Solvable potentials from below for a Coulomb-plus-linear potential in two dimensions

(a) A particle in two dimensions has H = −∇² + V with V = r − 4/r (ħ²/2m = 1). E₀ < E₁ < … are its levels with angular momentum ℓ = 1. Bound the first levels from below, each by its own solvable potential, and enclose the spacing E₁ − E₀.
(b) As in (a), with V = r − 10/r.
(c) As in (a), with V = r − 16/r.

Bounds are rounded outwards (lower ones down, upper ones up). Percentages and bounds on E₁ − E₀ come from the rounded numbers as printed.

(a) Writing ψ = re^(iθ)f(r) makes f a radial function in 4 dimensions, with ∇²f = f″ + 3f′/r and weight r³.

By the min–max principle, V ≥ V₀ + C everywhere puts each level at least C above the matching level of V₀. The best V₀ can differ for each n.

Level n = 0. The Coulomb potential V₀ = −5/r has levels eₙ = −25/(2n + 3)². Since
  r(V − V₀ − 2) = r² − 2r + 1 = (r − 1)² ≥ 0
min–max gives E₀ ≥ −25/9 + 2 = −7/9.

Level n = 1. The Coulomb potential V₀ = −6/r has levels eₙ = −36/(2n + 3)². Since
  r(V − V₀ − 14/5) = r² − 14r/5 + 2 = (r − 7/5)² + 1/25 ≥ 0
min–max gives E₁ ≥ −36/25 + 14/5 = 34/25.

Level n = 2. The Coulomb potential V₀ = −9/r has levels eₙ = −81/(2n + 3)². Since
  r(V − V₀ − 40/9) = r² − 40r/9 + 5 = (r − 20/9)² + 5/81 ≥ 0
min–max gives E₂ ≥ −81/49 + 40/9 = 1231/441.

Upper bounds. The eigenvalues of H on any two-dimensional subspace, its Ritz values, lie above E₀ and E₁ in turn. Take φ = r^(2/3) e^(−5r/3) and the orthogonal χ = (r − 8/5)φ. Matrix elements are taken as (g, Hh) = ∫(g′h′ + Vgh). Averaging over the normalized φ², ⟨rⁿ⁺¹⟩/⟨rⁿ⟩ = (3n + 16)/10, so ⟨1/r²⟩ = 10/13, ⟨1/r⟩ = 10/13, ⟨r⟩ = 8/5, ⟨r²⟩ = 76/25 and ⟨r³⟩ = 836/125. Then
  (φ, Hφ) = ⟨r + 25/9 − 56/(9r) + 4/(9r²)⟩ = 8/5 + 25/9 − 560/117 + 40/117 = −1/15
  (φ, Hχ) = ⟨r² + 53r/45 − 37/3 + 166/(15r) − 32/(45r²)⟩ = 76/25 + 424/225 − 37/3 + 332/39 − 64/117 = 181/325
  (χ, Hχ) = ⟨r³ − 19r²/45 − 3574r/225 + 527/15 − 4384/(225r) + 256/(225r²)⟩ = 836/125 − 1444/1125 − 28592/1125 + 527/15 − 8768/585 + 512/585 = 1641/1625
  ‖χ‖² = ⟨r² − 16r/5 + 64/25⟩ = 76/25 − 128/25 + 64/25 = 12/25
The Ritz values solve (E + 1/15)(E − 547/260) = 32761/50700, so E₀ ≤ 1589/1560 − √((1693/1560)² + 32761/50700) < −0.33 and E₁ ≤ 1589/1560 + √((1693/1560)² + 32761/50700) < 2.37.

So −0.78 ≤ E₀ ≤ −0.33 and 1.36 ≤ E₁ ≤ 2.37, which gives 1.69 ≤ E₁ − E₀ ≤ 3.15. Numerically (not certified) the levels are −0.491, 2.290 and 4.113, so the lower bounds −0.78, 1.36 and 2.79 miss by 10%, 33% and 48% of the first spacing.

(b) Level n = 0. The Coulomb potential V₀ = −51/(5r) has levels eₙ = −2601/(25(2n + 3)²). Since
  r(V − V₀ − 8/9) = r² − 8r/9 + 1/5 = (r − 4/9)² + 1/405 ≥ 0
min–max gives E₀ ≥ −289/25 + 8/9 = −2401/225.

Level n = 1. The Coulomb potential V₀ = −11/r has levels eₙ = −121/(2n + 3)². Since
  r(V − V₀ − 2) = r² − 2r + 1 = (r − 1)² ≥ 0
min–max gives E₁ ≥ −121/25 + 2 = −71/25.

Level n = 2. The Coulomb potential V₀ = −27/(2r) has levels eₙ = −729/(4(2n + 3)²). Since
  r(V − V₀ − 11/3) = r² − 11r/3 + 7/2 = (r − 11/6)² + 5/36 ≥ 0
min–max gives E₂ ≥ −729/196 + 11/3 = −31/588.

Upper bounds. Take φ = e^(−9r/4) and the orthogonal χ = (r − 8/9)φ. Averaging over the normalized φ², ⟨rⁿ⁺¹⟩/⟨rⁿ⟩ = 2(n + 4)/9, so ⟨1/r⟩ = 3/2, ⟨r⟩ = 8/9, ⟨r²⟩ = 80/81 and ⟨r³⟩ = 320/243. Then
  (φ, Hφ) = ⟨r + 81/16 − 10/r⟩ = 8/9 + 81/16 − 15 = −1303/144
  (φ, Hχ) = ⟨r² + 601r/144 − 67/4 + 80/(9r)⟩ = 80/81 + 601/162 − 67/4 + 40/3 = 415/324
  (χ, Hχ) = ⟨r³ + 473r²/144 − 3679r/162 + 241/9 − 640/(81r)⟩ = 320/243 + 2365/729 − 14716/729 + 241/9 − 320/27 = −170/243
  ‖χ‖² = ⟨r² − 16r/9 + 64/81⟩ = 80/81 − 128/81 + 64/81 = 16/81
The Ritz values solve (E + 1303/144)(E + 85/24) = 172225/20736, so E₀ ≤ −1813/288 − √((793/288)² + 172225/20736) < −10.28 and E₁ ≤ −1813/288 + √((793/288)² + 172225/20736) < −2.30.

So −10.68 ≤ E₀ ≤ −10.28 and −2.84 ≤ E₁ ≤ −2.30, which gives 7.44 ≤ E₁ − E₀ ≤ 8.38. Numerically (not certified) the levels are −10.521, −2.337 and 0.917, so the lower bounds −10.68, −2.84 and −0.06 miss by 1.9%, 6.1% and 12% of the first spacing.

(c) Level n = 0. The Coulomb potential V₀ = −321/(20r) has levels eₙ = −103041/(400(2n + 3)²). Since
  r(V − V₀ − 11/25) = r² − 11r/25 + 1/20 = (r − 11/50)² + 1/625 ≥ 0
min–max gives E₀ ≥ −11449/400 + 11/25 = −11273/400.

Level n = 1. The Coulomb potential V₀ = −33/(2r) has levels eₙ = −1089/(4(2n + 3)²). Since
  r(V − V₀ − 7/5) = r² − 7r/5 + 1/2 = (r − 7/10)² + 1/100 ≥ 0
min–max gives E₁ ≥ −1089/100 + 7/5 = −949/100.

Level n = 2. The Coulomb potential V₀ = −18/r has levels eₙ = −324/(2n + 3)². Since
  r(V − V₀ − 14/5) = r² − 14r/5 + 2 = (r − 7/5)² + 1/25 ≥ 0
min–max gives E₂ ≥ −324/49 + 14/5 = −934/245.

Upper bounds. Take φ = e^(−10r/3) and the orthogonal χ = (r − 3/5)φ. Averaging over the normalized φ², ⟨rⁿ⁺¹⟩/⟨rⁿ⟩ = 3(n + 4)/20, so ⟨1/r⟩ = 20/9, ⟨r⟩ = 3/5, ⟨r²⟩ = 9/20 and ⟨r³⟩ = 81/200. Then
  (φ, Hφ) = ⟨r + 100/9 − 16/r⟩ = 3/5 + 100/9 − 320/9 = −1073/45
  (φ, Hχ) = ⟨r² + 473r/45 − 26 + 48/(5r)⟩ = 9/20 + 473/75 − 26 + 64/3 = 209/100
  (χ, Hχ) = ⟨r³ + 446r²/45 − 891r/25 + 141/5 − 144/(25r)⟩ = 81/200 + 223/50 − 2673/125 + 141/5 − 64/5 = −1119/1000
  ‖χ‖² = ⟨r² − 6r/5 + 9/25⟩ = 9/20 − 18/25 + 9/25 = 9/100
The Ritz values solve (E + 1073/45)(E + 373/30) = 43681/900, so E₀ ≤ −653/36 − √((1027/180)² + 43681/900) < −27.14 and E₁ ≤ −653/36 + √((1027/180)² + 43681/900) < −9.13.

So −28.19 ≤ E₀ ≤ −27.14 and −9.49 ≤ E₁ ≤ −9.13, which gives 17.65 ≤ E₁ − E₀ ≤ 19.06. Numerically (not certified) the levels are −28.071, −9.141 and −3.130, so the lower bounds −28.19, −9.49 and −3.82 miss by 0.63%, 1.8% and 3.6% of the first spacing.